Intermediate Hamiltonians for the Gaussian well

In the continuum in three dimensions, H = −∇² + V(r) (ħ = 1, mass ½), with V(r) = −25e^(−r²). Bound the lowest level E with ℓ = 0 and with ℓ = 1, by splitting off a solvable Coulomb Hamiltonian H₀ and projecting the rest on N functions. Errors, in brackets, are relative to the binding energy.

Bounds are rounded outwards (lower ones down, upper ones up), and the Sturmians' κ and Z in the safe direction. Errors come from the printed numbers.

Write H = H₀ + W with W > 0. By Cauchy–Schwarz, W ≥ Σ|i⟩(B⁻¹)ᵢⱼ⟨j| for any N functions, where Bᵢⱼ = ⟨i|1/W|j⟩. Bazley takes H₀'s lowest eigenstates, so the levels are bounded below by those of an N×N matrix, but capped at the first level of H₀ that is left out. Ritz's upper bound uses ⟨i|W|j⟩ in place of B⁻¹. Integrals and eigenvalues are enclosed in interval arithmetic, and errors are measured from the middle of a validated node count's interval. The tables give that matrix's lowest eigenvalue, the cap, and the resulting bounds.

For ℓ = 0, −11.965185 < E < −11.965184, and the next level is between −1.014 and −1.013. The base potential −11/r leaves W = 11/r − 25e^(−r²). H₀'s levels begin −30.25, −7.5625 and −121/36, and its first two reduced radial functions are r e^(−11r/2) and (1 − 11r/4)r e^(−11r/4). In the first, ⟨1/W⟩ ≈ 0.164090, whose inverse 6.09422 replaces ⟨W⟩ ≈ 37.7121. For N = 2, with normalized functions, B ≈ [[0.164090, −0.206352], [−0.206352, 0.700535]] and B⁻¹ ≈ [[9.67996, 2.85136], [2.85136, 2.26739]].
N | matrix's lowest | cap | lower | Ritz | lower, next level
1 | −24.16 | −7.5625 | −24.2 (102%) | 7.5 (163%) | −7.57 (647%)
2 | −21.08 | −121/36 | −21.1 (76%) | −8.8 (26%) | −4.79 (373%)
3 | −20.57 | −121/64 | −20.6 (72%) | −9.4 (21%) | −4.77 (371%)
4 | −20.37 | −1.21 | −20.4 (70%) | −9.6 (20%) | −4.76 (370%)
6 | −20.204 | −121/196 | −20.3 (70%) | −9.8 (18%) | −4.75 (369%)

The deeper base −48/r, tuned for N = 6, has the levels −576, −144 and −64. In its lowest state, ⟨1/W⟩ ≈ 0.00136103, whose inverse 734.738 replaces ⟨W⟩ ≈ 1127.13. For N = 2, with normalized functions, B ≈ [[0.00136103, −0.000544741], [−0.000544741, 0.00603438]] and B⁻¹ ≈ [[762.280, 68.8132], [68.8132, 171.929]].
N | matrix's lowest | cap | lower | Ritz | lower, next level
1 | 158.7 | −144 | −144 (1100%) | 552 (4710%) | −144 (14100%)
2 | 2.20 | −64 | −64.0 (435%) | 12.7 (206%) | −64.0 (6210%)
3 | −11.543 | −36 | −36.0 (201%) | −10.6 (11%) | −36.0 (3450%)
4 | −12.099 | −23.04 | −23.1 (93%) | −11.86 (0.88%) | −23.1 (2180%)
6 | −12.100 | −576/49 | −12.10 (1.1%) | −11.875 (0.75%) | −11.8 (1060%)
The cap sets the lower bound on E at N = 1, 2, 3 and 4.

Bound Coulomb states are not complete, but the Sturmians Sₙ, which are r e^(−κr) times Laguerre polynomials orthonormal in the weight 1/r, are. With a base −Z/r, they make H₀ + κ² diagonal, with entries 2κ(n + 1) − Z for n = 0, 1, …. Projecting W on Sₙ/r then proves E ≥ −κ² if that diagonal plus B⁻¹ is positive, and no omitted entry is negative. Any Z ≥ 11 keeps W positive, and Z is taken about as large as the omitted entries allow. The Ritz column uses its own κ, at which −κ² is its result. For N = 1, κ = 3.505 and Z = 13.9 give the entries −6.89 and 0.12, and B⁻¹ ≈ 6.89029 lifts the first to 0.00029. For N = 2, κ = 3.4661 and Z = 20.7 give the entries −13.7678, −6.8356 and 0.0966. Then B ≈ [[0.070040276, −0.013219746], [−0.013219746, 0.078873152]], and the sum [[0.9761249, 2.471195], [2.471195, 6.257177]] has determinant 0.00098.
N | κ | Z | lower | Sturmian Ritz | time
1 | 3.505 | 13.9 | −12.29 (2.7%) | −9.6 (20%) | 60 ms
2 | 3.4661 | 20.7 | −12.014 (0.41%) | −11.77 (1.6%) | 0.1 s
3 | 3.4609 | 27 | −11.978 (0.11%) | −11.901 (0.54%) | 0.2 s
4 | 3.45931 | 34 | −11.9669 (0.014%) | −11.937 (0.24%) | 0.4 s
6 | 3.459096 | 48 | −11.96535 (0.0014%) | −11.9641 (0.0091%) | 0.6 s
From below, two Sturmians beat the best result with six bound states.

For ℓ = 1, −4.83861 < E < −4.83860. With the base −11/r, H₀'s levels begin −7.5625, −121/36 and −121/64, and its first two reduced radial functions are r²e^(−11r/4) and (1 − 11r/12)r²e^(−11r/6). In the first, ⟨1/W⟩ ≈ 0.834959, whose inverse 1.19766 replaces ⟨W⟩ ≈ 3.14101. For N = 2, with normalized functions, B ≈ [[0.834959, 0.214328], [0.214328, 0.319405]] and B⁻¹ ≈ [[1.44688, −0.970892], [−0.970892, 3.78231]].
N | matrix's lowest | cap | lower | Ritz
1 | −6.365 | −121/36 | −6.37 (32%) | −4.42 (8.7%)
2 | −6.257 | −121/64 | −6.26 (29%) | −4.43 (8.4%)
3 | −6.222 | −1.21 | −6.23 (29%) | −4.43 (8.4%)
4 | −6.207 | −121/144 | −6.21 (28%) | −4.43 (8.4%)
6 | −6.195 | −121/256 | −6.20 (28%) | −4.43 (8.4%)

The deeper base −28/r, tuned for N = 6, has the levels −49, −196/9 and −49/4. In its lowest state, ⟨1/W⟩ ≈ 0.0182354, whose inverse 54.8384 replaces ⟨W⟩ ≈ 76.3516. For N = 2, with normalized functions, B ≈ [[0.018235386, −0.0076366188], [−0.0076366188, 0.045759460]] and B⁻¹ ≈ [[58.95900, 9.839438], [9.839438, 23.49547]].
N | matrix's lowest | cap | lower | Ritz
1 | 5.84 | −196/9 | −21.8 (351%) | 27.4 (666%)
2 | −4.82910 | −49/4 | −12.25 (153%) | −4.791 (0.98%)
3 | −4.84743 | −7.84 | −7.84 (62%) | −4.8308 (0.16%)
4 | −4.84744 | −49/9 | −5.45 (13%) | −4.8309 (0.16%)
6 | −4.84744 | −49/16 | −4.8475 (0.18%) | −4.8309 (0.16%)
The cap sets the lower bound on E at N = 1, 2, 3 and 4.

With Sturmians, the entries are 2κ(n + 2) − Z. For N = 1, κ = 2.31 and Z = 13.7 give the entries −4.46 and 0.16, and B⁻¹ ≈ 4.48431 lifts the first to 0.024. For N = 2, κ = 2.233 and Z = 17.8 give the entries −8.868, −4.402 and 0.064. Then B ≈ [[0.11113424, 0.015412372], [0.015412372, 0.081429745]], and the sum [[0.372683, −1.74900], [−1.74900, 8.20956]] has determinant 0.00056.
N | κ | Z | lower | Sturmian Ritz | time
1 | 2.31 | 13.7 | −5.34 (10%) | −2.95 (39%) | 60 ms
2 | 2.233 | 17.8 | −4.99 (3.1%) | −4.55 (6.0%) | 0.2 s
3 | 2.2081 | 22 | −4.876 (0.77%) | −4.57 (5.6%) | 0.3 s
4 | 2.2021 | 26 | −4.850 (0.24%) | −4.73 (2.2%) | 0.5 s
6 | 2.20017 | 35 | −4.8408 (0.045%) | −4.8316 (0.14%) | 0.8 s
From below, six Sturmians beat the best result with six bound states.